Bounding an observable with 2-RDM conditions: 10 electrons in 7 orbitals of alanine with its C4–O6 bond stretched to 2.65 Å

Alanine (C₃H₇NO₂, SMILES CC(N)C(=O)O, with its heavy atoms numbered from the left), with its C4–O6 bond stretched from 1.34 to 2.65 Å. Bond lengths in Å: C4–O5 1.20; O6–H13 0.97. We keep 10 electrons in 7 atom-centred combinations of RHF/6-31G orbitals, and freeze the other 38. They are 1 = sp(O6→H13), 2 = s(H13), 3 = sp(O6), 4 = p(C4→O6), 5 = p(O6→C4), 6 = p(O5), 7 = p(O6).

H = Σ h_pq E_pq + ½ Σ (pq|rs)(E_pq E_rs − δ_qr E_ps), where E_pq = a_p†a_q + b_p†b_q, and a and b annihilate up and down electrons. Our bounds are for this finite model, defined by these rounded integrals, with h_pq = h_qp, (pq|rs) = (qp|rs) = (rs|pq) and all others zero. Repulsion integrals under 4 were replaced by their mean field. All energies are in millihartree.
h11 = −5674, h22 = −3457, h33 = −5485, h44 = −2715, h55 = −4933, h66 = −2595, h77 = −5082, h12 = −376, h13 = −328, h14 = 3, h15 = −100, h16 = 9, h23 = −264, h24 = −19, h25 = −79, h26 = −4, h34 = −13, h35 = −134, h45 = −18, h46 = 144, h56 = 34, h67 = −1
(11|11) = 1037, (11|22) = 534, (11|33) = 714, (11|44) = 221, (11|55) = 727, (11|66) = 152, (11|77) = 766, (22|22) = 779, (22|33) = 373, (22|44) = 185, (22|55) = 402, (22|66) = 144, (22|77) = 418, (33|33) = 862, (33|44) = 225, (33|55) = 681, (33|66) = 149, (33|77) = 724, (44|44) = 657, (44|55) = 258, (44|66) = 360, (44|77) = 224, (55|55) = 705, (55|66) = 170, (55|77) = 654, (66|66) = 810, (66|77) = 152, (77|77) = 760
(12|12) = 18, (13|13) = 60, (15|15) = 66, (17|17) = 71, (23|23) = 15, (25|25) = 7, (27|27) = 7, (35|35) = 106, (37|37) = 121, (45|45) = 6, (46|46) = 4, (57|57) = 38
(11|12) = −5, (11|13) = 80, (11|14) = 4, (11|15) = 20, (11|23) = 7, (11|35) = −8, (11|45) = −12, (11|56) = −9, (22|12) = 43, (22|13) = 43, (22|15) = 10, (22|23) = −55, (22|24) = −9, (22|25) = −12, (22|26) = −4, (22|35) = −8, (33|12) = −33, (33|13) = −42, (33|14) = 4, (33|15) = −21, (33|23) = 51, (33|25) = 6, (33|35) = −19, (33|36) = −4, (33|45) = −9, (33|46) = 4, (33|56) = −8, (44|13) = −6, (44|15) = 6, (44|23) = 6, (44|25) = 12, (44|34) = −8, (44|35) = 29, (44|45) = −16, (55|12) = −14, (55|13) = 24, (55|15) = 26, (55|23) = 23, (55|25) = 9, (55|35) = 35, (55|45) = −5, (55|46) = 4, (55|56) = −8, (66|15) = 4, (66|25) = 6, (66|34) = −4, (66|35) = 12, (66|45) = −12, (66|46) = 7, (66|56) = −9, (77|12) = −15, (77|13) = 32, (77|15) = 10, (77|23) = 24, (77|25) = 5, (77|35) = 7, (77|45) = −7, (77|56) = −7
(12|13) = 9, (12|23) = −7, (13|23) = −17, (13|25) = −4, (13|35) = −21, (15|23) = −4, (15|25) = 4, (15|35) = 41, (17|27) = 5, (17|37) = 50, (17|57) = 9, (25|35) = 11, (27|37) = 11, (34|35) = −4, (35|45) = 4, (37|57) = 15

We want two-sided bounds on A = E46², twice the amplitude for moving a pair from p(O5) to p(C4→O6), in the lowest singlet. Which conditions matter for it? The variational 2-RDM (two-electron reduced density matrix) lower bound, or bootstrap, is a semidefinite program. Its unknowns are the one- and two-body moments (expectation values), and it minimizes ⟨H⟩ under conditions that the true state meets. The moments that it finds, the minimizer, need not be those of any state. They can be taken real, and averaged over spin rotations. We start with the sum rules ⟨N⟩ = 10, ⟨E_pq N⟩ = 10⟨E_pq⟩ and ⟨S²⟩ = 0, and with ⟨O†O⟩ ≥ 0 for every O that removes two electrons (the P condition), adds two (Q) or moves one (G). To bound A, we minimize ⟨A⟩ or ⟨−A⟩ instead, with the ceiling ⟨H⟩ ≤ −26102.63, which is just above the energy of the trial state. At each step we try further conditions, going on to larger ones, up to a limit, if none gains much. We shortlist them by their results, and from that list keep the cheapest that narrows the range at least two thirds as much as the best. Tables also give the gain in the energy bound.

For orbital 1, say, n1 = E11, m1 = 2 − n1, q1 = n1 − 1, S1 is its spin, and z1 and s1 project on zero and single occupation. A configuration lists the number of electrons in each orbital. We compare with a trial state, here the lowest singlet eigenvector, at −26102.638. Its main configurations, with their weights rounded down, are 1121122 25.2%, 2021122 21.2%, 1120222 10.3%, 1121212 8.8%, 1122112 7.0%, 2020222 6.0%. Numbers are computed in floating point unless they are called proved. Proved bounds are rounded outwards. Unproved energies and gains can be off by 1 in their last digit, as we round them so that they add up. Working uses the printed numbers, an expectation value given without working uses the unrounded moments, and a 0 may be a small number rounded.

The trial state has ⟨A⟩ = 0.0688. Adding λA to H, made Hermitian, would change its energy by λ⟨A⟩ − ½χλ² to second order, with χ = 0.367 per hartree. So actual states with a small extra energy g can shift ⟨A⟩ by about √(2χg). P, Q and G bound the energy by −26105.132, which is g = 2.502 below the ceiling, and that suggests a range of ±0.0429. Diagonalizing H + λA for all λ shows that actual singlet states within that g shift it by −0.0415 and +0.0447 at most.

Step 1. The range is 0.0256 to 0.1102, a width of 0.0846. We always look at the end that is further from the trial state's value. Here that is the lower end, the minimizer of ⟨A⟩. We show a few of the moments, rounded, in units of 10⁻⁴. We mostly pick ones that differ a lot from the trial state's, or that A or a test below depends on.
moment | meaning | trial state | minimizer
q5 | excess electrons in p(O6→C4) | 3287 | 2942
s5 | p(O6→C4) singly occupied | 6326 | 6627
E23 | an electron from sp(O6) to s(H13) | −11 | 15
E53 | an electron from sp(O6) to p(O6→C4) | 279 | 319
E46² | a pair from p(O5) to p(C4→O6) | 688 | 256
E56m6 | an electron from p(O5) to p(O6→C4), times holes in p(O5) | 413 | 160
E56n5 | an electron from p(O5) to p(O6→C4), times electrons in p(O6→C4) | 3153 | 2808
Against the trial state, the minimizer changes the terms of H that move no electrons by −15.74. Among the others, it saves most on moving an electron from sp(O6) to s(H13) (−0.96), then an electron from sp(O6) to p(O6→C4) (−0.62), then an electron from p(C4→O6) to p(O6→C4) (−0.56).

In the first two steps we search separately for broken equations ⟨[H, E_pq]⟩ = 0, and may reserve a numbered test for one of them, even if other kinds of test promise more. To find the other numbered tests, we scan thousands of simple inequalities at the minimizer, and pick a few that it breaks, favouring short ones with a large estimated gain.

(1) An eigenstate's energy doesn't change to first order when p(O5) is rotated into p(O6→C4), so ⟨[H, E56]⟩ = 0. We write out the commutator's largest terms, with the moments as plain numbers, and add the others last.
⟨[H, E56]⟩ = ⟨535 E56n5 − 163 E54 − 323 E56 + 575 E56q1 − 75 E46 + 258 E56q2 + 66 E16E51 + …⟩ = 535(0.2808) − 163(0.705) − 323(0.3557) + 575(0.1161) − 75(−0.5053) + 258(−0.1173) + 66(−0.2282) + (−6.96) ≈ −27.21, which is impossible.

Erdahl's T2 condition is ⟨O†O + OO†⟩ ≥ 0 for any sum O of products of a creator followed by two annihilators. The three-body terms cancel. Three sets in braces give the orbitals for each of O's three factors. Doublet or quartet limits O to that spin. We can ask that a few orbitals have a positive reduced density matrix, with only the electron numbers and spins that the other orbitals can complete. Its higher moments are new unknowns, shared with any other condition on those orbitals. The Brillouin conditions are ⟨[H, E_pq]⟩ = 0, which holds in any eigenstate.
A condition's cost is its number of Lagrange multipliers: one for an equation or inequality, and r(r + 1)/2 for each spin block with r rows, which makes 3724 for P, Q and G.
To search for good orbitals for a type of condition, we estimate the gains of many choices for the end that we look at, solve with up to three of the most promising, and list the best for that end. Other candidates may just take the orbitals of a numbered test. In all we solve with 12 conditions, and list 6.
condition | cost | energy gain | least ⟨A⟩ | greatest ⟨A⟩ | width
(1) alone | 1 | 0.000 | 0.0365 | 0.0995 | 0.0630
Brillouin conditions | 21 | 0.000 | 0.0379 | 0.0989 | 0.0610
T2 on {4,5}†{1}{1,2,4} | 65 | 0.012 | 0.0257 | 0.1100 | 0.0843
density matrix of {1,2,5} | 91 | 0.518 | 0.0303 | 0.1057 | 0.0754
density matrices of {1,2,4} and {1,2,5} | 182 | 0.615 | 0.0314 | 0.1053 | 0.0739
quartet T2 on {1,5}†{1,4,5,6}{2,4,5,6} | 210 | 0.501 | 0.0301 | 0.1064 | 0.0763
The Brillouin conditions close 0% of the energy gap, but 28% of the range. We keep (1) alone.

Step 2. We look at the lower end, the minimizer of ⟨A⟩.
moment | meaning | trial state | minimizer
q4 | excess electrons in p(C4→O6) | −215 | −57
S1·S4 | spin correlation of sp(O6→H13) and p(C4→O6) | −113 | −183
E23 | an electron from sp(O6) to s(H13) | −11 | 23
E53 | an electron from sp(O6) to p(O6→C4) | 279 | 336
E46² | a pair from p(O5) to p(C4→O6) | 688 | 365

T1 is like T2, but for products of three annihilators. T2′ extends T2 by letting each of its two squares add its own single annihilators, on any of the same orbitals, to O. Braces limit O to some orbitals.
We solve with 21 conditions, and list 9.
condition | cost | energy gain | least ⟨A⟩ | greatest ⟨A⟩ | width
Brillouin conditions | 21 | 0.000 | 0.0379 | 0.0989 | 0.0610
density matrix of {1,2,5} | 91 | 0.518 | 0.0395 | 0.0961 | 0.0566
quartet T2 on {2,4,5,6} | 300 | 0.211 | 0.0377 | 0.0979 | 0.0602
T2′ on {1,4,5,6}†{5}{1,2} | 387 | 0.271 | 0.0383 | 0.0986 | 0.0603
quartet T2 on {2,5,6}†{1,4,5,6}{2,4,5,6} | 465 | 0.585 | 0.0406 | 0.0965 | 0.0559
density matrix of {1,2,5,6} | 507 | 0.947 | 0.0432 | 0.0935 | 0.0503
T1 on {1,5,6}{2,4,6}{1,2,4,5} | 721 | 0.291 | 0.0378 | 0.0979 | 0.0601
T1 on {1,2,4,5,6} | 875 | 0.351 | 0.0382 | 0.0974 | 0.0592
T2 on {4,5,6}†{1,2,5}{1,5,6} | 1074 | 0.396 | 0.0393 | 0.0980 | 0.0587
The Brillouin conditions close 0% of the energy gap, and 3% of the range. We keep the density matrix of {1,2,5,6}.

Step 3. We look at the lower end, the minimizer of ⟨A⟩. The unit is now 10⁻⁵.
moment | meaning | trial state | minimizer
q4 | excess electrons in p(C4→O6) | −2152 | −670
S4·S6 | spin correlation of p(C4→O6) and p(O5) | −11592 | −11908
S4·S7 | spin correlation of p(C4→O6) and p(O6) | −1 | −65
E23 | an electron from sp(O6) to s(H13) | −110 | 183
E46² | a pair from p(O5) to p(C4→O6) | 6877 | 4325

(2) An odd number of electrons in p(C4→O6) and p(O5) leaves a net spin. With Y = q4 − m6 and T = S4 + S6 + 2 S7, Y + 2Tz is odd, so its square is at least 1, and averaging over rotations gives 3Y² + 4T² ≥ 3.
⟨Y²⟩ = ⟨1 + m6 − s4 + 2 z6 − 2 q4m6⟩ = 100000 + 30908 − 67018 + 2(280) − 2(15019) = 34412
⟨T²⟩ = ⟨¾ s4 + ¾ s6 + 3 s7 + 2 S4·S6 + 4 S4·S7 + 4 S6·S7⟩ = ¾(67018) + ¾(30349) + 3(78) + 2(−11908) + 4(−65) + 4(−38) ≈ 49031
⟨3Y² + 4T² − 3⟩ = 3(34412) + 4(49031) − 300000 = −640, which is impossible. The trial state gives 29.3.

(3) W = 3 S4·S7 + 2 S6·S7 vanishes unless p(O6) has an unpaired electron. If only orbital 4 has one too, W ≥ −9/4, and if only 6 has, W ≥ −3/2. If both have, W is 5/4 in the quartet and −5/4 ± ½√7 in the doublets. So, rounding down, W ≥ −(21/8) s7.
⟨(21/8) s7 + 3 S4·S7 + 2 S6·S7⟩ = (21/8)(78) + 3(−65) + 2(−38) ≈ −66, which is impossible. The trial state gives 0.7.

We solve with 26 conditions, and list 10. From a long list like this one we also drop some at random, but never the best of all for that end.
condition | cost | energy gain | least ⟨A⟩ | greatest ⟨A⟩ | width
Brillouin conditions | 21 | 0.004 | 0.0443 | 0.0929 | 0.0486
density matrix of {4,6,7} | 91 | 0.053 | 0.0436 | 0.0932 | 0.0496
(2) for every choice of orbitals | 105 | 0.040 | 0.0435 | 0.0932 | 0.0497
(3) for every choice of orbitals | 210 | 0.033 | 0.0435 | 0.0933 | 0.0498
density matrix of {1,2,3,5} | 507 | 0.574 | 0.0482 | 0.0882 | 0.0400
quartet T1 | 630 | 0.000 | 0.0432 | 0.0935 | 0.0503
T1 on {3,4,6}{1,3,5,6}{2,4,5,6} | 1675 | 0.217 | 0.0450 | 0.0918 | 0.0468
quartet T2 on {1,2,3,5}†{1,3,4,5,6,7}{2,3,4,5,6,7} | 3570 | 0.653 | 0.0493 | 0.0877 | 0.0384
all of T1 | 6958 | 0.507 | 0.0476 | 0.0889 | 0.0413
T2′ on {1,2,4,5,6} | 10455 | 0.502 | 0.0481 | 0.0898 | 0.0417
We keep the density matrix of {1,2,3,5}.

Step 4. We look at the lower end, the minimizer of ⟨A⟩.
moment | meaning | trial state | minimizer
q4 | excess electrons in p(C4→O6) | −2152 | −876
S4·S6 | spin correlation of p(C4→O6) and p(O5) | −11592 | −11887
S4·S7 | spin correlation of p(C4→O6) and p(O6) | −1 | −103
E53 | an electron from sp(O6) to p(O6→C4) | 2794 | 3219
E46² | a pair from p(O5) to p(C4→O6) | 6877 | 4823

(4) The spin of p(O6) can't pair fully with p(C4→O6) and p(O5) at once. They have spin j ≤ 1, and its product with a spin ½ is at least −(j + 1)/2. So S7·(S4 + S6) ≥ −s7.
⟨s7 + S4·S7 + S6·S7⟩ = 133 + (−103) + (−52) = −22, which is impossible. The trial state gives 0.3.

(5) An odd number of electrons in p(C4→O6), p(O5) and p(O6) leaves a net spin. With Y = q4 − m6 + m7 and T = S4 + S6 + S7, Y + 2Tz is odd, so 3Y² + 4T² ≥ 3.
⟨Y²⟩ = ⟨1 + m6 + m7 − s4 + 2 z6 + 2 z7 − 2 q4m6 + 2 q4m7 − 2 m6m7⟩ = 100000 + 30861 + 223 − 66788 + 2(343) + 2(45) − 2(15000) + 2(38) − 2(114) = 34920
⟨T²⟩ = ⟨¾ s4 + ¾ s6 + ¾ s7 + 2 S4·S6 + 2 S4·S7 + 2 S6·S7⟩ = ¾(66788) + ¾(30176) + ¾(133) + 2(−11887) + 2(−103) + 2(−52) ≈ 48739
⟨3Y² + 4T² − 3⟩ = 3(34920) + 4(48739) − 300000 = −284, which is impossible. The trial state gives 206.

A triangle inequality says that the probabilities of an occupation pattern on three spin orbitals and of its opposite have a nonnegative sum.
We solve with 30 conditions, and list 10.
condition | cost | energy gain | least ⟨A⟩ | greatest ⟨A⟩ | width
(5) alone | 1 | 0.007 | 0.0483 | 0.0882 | 0.0399
Brillouin conditions | 21 | 0.006 | 0.0490 | 0.0877 | 0.0387
density matrix of {4,6,7} | 91 | 0.073 | 0.0489 | 0.0874 | 0.0385
(4) for every choice of orbitals | 105 | 0.018 | 0.0484 | 0.0880 | 0.0396
T1 on {4,6}{5,6}{1,3,4,5} | 281 | 0.126 | 0.0493 | 0.0869 | 0.0376
all triangle inequalities | 728 | 0.008 | 0.0483 | 0.0882 | 0.0399
quartet T2 on {1,2,3,5,7}†{1,3,4,5,6,7}{2,3,4,5,6,7} | 5565 | 0.359 | 0.0526 | 0.0845 | 0.0319
T2′ on {1,2,4,5}†{1,2,4,5}{1,2,4,5,6} | 6491 | 0.225 | 0.0512 | 0.0865 | 0.0353
all of T1 | 6958 | 0.316 | 0.0516 | 0.0847 | 0.0331
T2′ on {1,2,4,5,6} | 10455 | 0.357 | 0.0530 | 0.0850 | 0.0320
We keep quartet T2 on {1,2,3,5,7}†{1,3,4,5,6,7}{2,3,4,5,6,7}.

Step 5. We look at the lower end, the minimizer of ⟨A⟩. The unit is now 10⁻⁴.
moment | meaning | trial state | minimizer
q4 | excess electrons in p(C4→O6) | −215 | −103
s5 | p(O6→C4) singly occupied | 6326 | 6457
E23 | an electron from sp(O6) to s(H13) | −11 | 4
E53 | an electron from sp(O6) to p(O6→C4) | 279 | 323
E46² | a pair from p(O5) to p(C4→O6) | 688 | 526

We solve with 23 conditions, and list 10.
condition | cost | energy gain | least ⟨A⟩ | greatest ⟨A⟩ | width
Brillouin conditions | 21 | 0.008 | 0.0531 | 0.0840 | 0.0309
T2 on {1,2,3} | 423 | 0.000 | 0.0526 | 0.0845 | 0.0319
all triangle inequalities | 728 | 0.000 | 0.0526 | 0.0845 | 0.0319
T2 on {3,4,5}†{1,2}{1,4,5,6} | 1266 | 0.014 | 0.0528 | 0.0844 | 0.0316
T1 on {1,2,3,4,5,7} | 2695 | 0.035 | 0.0529 | 0.0840 | 0.0311
quartet T2 on {2,3,4,5,6}†{1,3,4,5,6}{2,3,4,5,6} | 2850 | 0.196 | 0.0554 | 0.0820 | 0.0266
T2′ on {2,4,5,6} | 2928 | 0.051 | 0.0532 | 0.0839 | 0.0307
T2 on {1,2,4,5,6}†{2,4,5,6}{2,4,5,6} | 3705 | 0.047 | 0.0532 | 0.0840 | 0.0308
quartet T2 on {1,2,3,4,5,6} | 4095 | 0.230 | 0.0560 | 0.0814 | 0.0254
all of T1 | 6958 | 0.101 | 0.0537 | 0.0830 | 0.0293
We keep quartet T2 on {2,3,4,5,6}†{1,3,4,5,6}{2,3,4,5,6}.

Step 6. We look at the lower end, the minimizer of ⟨A⟩.
moment | meaning | trial state | minimizer
q4 | excess electrons in p(C4→O6) | −215 | −120
s5 | p(O6→C4) singly occupied | 6326 | 6432
E23 | an electron from sp(O6) to s(H13) | −11 | 3
E53 | an electron from sp(O6) to p(O6→C4) | 279 | 308
E46² | a pair from p(O5) to p(C4→O6) | 688 | 554

We solve with 18 conditions, and list 10.
condition | cost | energy gain | least ⟨A⟩ | greatest ⟨A⟩ | width
Brillouin conditions | 21 | 0.009 | 0.0559 | 0.0815 | 0.0256
density matrices of {1,2,4}, {1,2,7}, {1,3,4} and {1,3,6} | 364 | 0.000 | 0.0554 | 0.0820 | 0.0266
density matrix of {2,4,5,6} | 507 | 0.116 | 0.0576 | 0.0803 | 0.0227
T1 on {1,3,4,5,6} | 875 | 0.035 | 0.0560 | 0.0814 | 0.0254
doublet T1 on {1,2,4,5,6}{1,2,4,5,6}{2,3,4,5,6} | 2145 | 0.033 | 0.0559 | 0.0814 | 0.0255
T1 on {1,2,3,4,5,6} | 2695 | 0.050 | 0.0562 | 0.0812 | 0.0250
T2′ on {2,4,5,6}†{4,5,6}{2,3,4,5,6} | 5131 | 0.046 | 0.0562 | 0.0813 | 0.0251
doublet T1 | 6328 | 0.082 | 0.0567 | 0.0806 | 0.0239
all of T1 | 6958 | 0.082 | 0.0567 | 0.0806 | 0.0239
T2′ on {1,3,4,5,6} | 10455 | 0.087 | 0.0569 | 0.0806 | 0.0237
We keep the density matrix of {2,4,5,6}.

For comparison, we add whole conditions to P, Q and G in place of ours.
condition | cost | energy gap | width | width with the Brillouin conditions too
all of T1 | 6958 | 1.590 | 0.0683 | 0.0496
all of T2′ | 74781 | 0.115 | 0.0190 | 0.0139

For the conditions that we kept, the Lagrange multipliers write A and −A as constants plus terms with nonnegative expectation values (sum-of-squares certificates, too long to print). Rounding them and the trial state, checking in exact arithmetic and rounding the result outwards proves 0.0576 ≤ ⟨A⟩ ≤ 0.0803.